Ground-state positivity for the transverse-field Ising model on the complete bipartite graph of 2 + 3 sites

Each site has a spin ½ with Pauli matrices X, Y, Z, and a string is a product of these. Without a trial state, bound ⟨O⟩ from below in every ground state, for
  (a) H = −Z₁Z₃ − Z₁Z₄ − Z₁Z₅ − Z₂Z₃ − Z₂Z₄ − Z₂Z₅ − 2X₁ − 2X₂ − X₃ − X₄ − X₅
    O = X₂
  (b) H = −4Z₁Z₃ − Z₁Z₄ − Z₁Z₅ − 4Z₂Z₃ − Z₂Z₄ − Z₂Z₅ − 3X₁ − 3X₂ − 2X₃ − X₄ − 2X₅
    O = X₄
  (c) H = Z₁Z₃ + Z₁Z₄ + Z₁Z₅ + Z₂Z₃ + Z₂Z₄ + Z₂Z₅ − X₁ − X₂ − X₃ − X₄ − 3X₅
    O = X₃

Lower bounds are rounded down. Percentages come from the rounded numbers as printed.

(a) No operator A can lower a ground state's energy E₀, so ⟨A†[H, A]⟩ = ⟨A†(H − E₀)A⟩ ≥ 0. Write Re for the Hermitian part. Squares have nonnegative means in any state. Take
  A₁ = 2Z₂ − iY₂
    [H, A₁] = 2X₂Z₃ + 2X₂Z₄ + 2X₂Z₅ + 8iY₂ − 4Z₂
    Re(A₁†[H, A₁]) = −16 + 2Z₂Z₃ + 2Z₂Z₄ + 2Z₂Z₅ + 20X₂
  A₂ = 3 − 2Z₂Z₄ − Z₂Z₅ + 2iY₂Z₄ − iY₂Z₅
    A₂†A₂ = 19 − 12Z₂Z₄ − 6Z₂Z₅ − 6X₂
Let W = 15Re(A₁†[H, A₁]) + 2A₂†A₂, and compare it with O term by term:
operator | coefficient in W | in 288·O
X₂ | 15·20 + 2·(−6) = 288 | 288
Z₂Z₃ | 15·2 = 30 | 0
Z₂Z₄ | 15·2 + 2·(−12) = 6 | 0
Z₂Z₅ | 15·2 + 2·(−6) = 18 | 0
1 | 15·(−16) + 2·19 = −202 | 0
So 288·O = W + 202 − 30Z₂Z₃ − 6Z₂Z₄ − 18Z₂Z₅. As ⟨W⟩ ≥ 0 and no string's mean exceeds 1 in size, ⟨O⟩ ≥ (202 − 30 − 6 − 18)/288 = 37/72 ≥ 0.5138.

Numerically (uncertified) the mean is 0.723, of which the bound proves 71%.

(b) Take
  A₁ = 2Z₄ − iY₄
    [H, A₁] = 2Z₁X₄ + 2Z₂X₄ + 4iY₄ − 2Z₄
    Re(A₁†[H, A₁]) = −8 + 2Z₁Z₄ + 2Z₂Z₄ + 10X₄
  A₂ = 9Z₄ − 4iY₄ − 4Z₁ − 4Z₂
    A₂†A₂ = 129 − 72X₄ − 72Z₁Z₄ − 72Z₂Z₄ + 32Z₁Z₂
Let W = 36Re(A₁†[H, A₁]) + A₂†A₂:
operator | in W | in 288·O
X₄ | 36·10 − 72 = 288 | 288
Z₁Z₄ | 36·2 − 72 = 0 | 0
Z₂Z₄ | 36·2 − 72 = 0 | 0
Z₁Z₂ | 32 | 0
1 | 36·(−8) + 129 = −159 | 0
So 288·O = W + 159 − 32Z₁Z₂. Thus ⟨O⟩ ≥ (159 − 32)/288 = 127/288 ≥ 0.4409.

Numerically the mean is 0.670, of which the bound proves 66%.

(c) Take
  A₁ = 2Z₃ − iY₃
    [H, A₁] = −2Z₁X₃ − 2Z₂X₃ + 4iY₃ − 2Z₃
    Re(A₁†[H, A₁]) = −8 − 2Z₁Z₃ − 2Z₂Z₃ + 10X₃
  A₂ = 9Y₃ + 4iZ₃ + 4iZ₁X₃ + 4iZ₂X₃
    A₂†A₂ = 129 − 72X₃ + 72Z₁Z₃ + 72Z₂Z₃ + 32Z₁Z₂
Let W = 36Re(A₁†[H, A₁]) + A₂†A₂:
operator | in W | in 288·O
X₃ | 36·10 − 72 = 288 | 288
Z₁Z₃ | 36·(−2) + 72 = 0 | 0
Z₂Z₃ | 36·(−2) + 72 = 0 | 0
Z₁Z₂ | 32 | 0
1 | 36·(−8) + 129 = −159 | 0
So 288·O = W + 159 − 32Z₁Z₂. Thus ⟨O⟩ ≥ (159 − 32)/288 = 127/288 ≥ 0.4409.

Numerically the mean is 0.608, of which the bound proves 73%.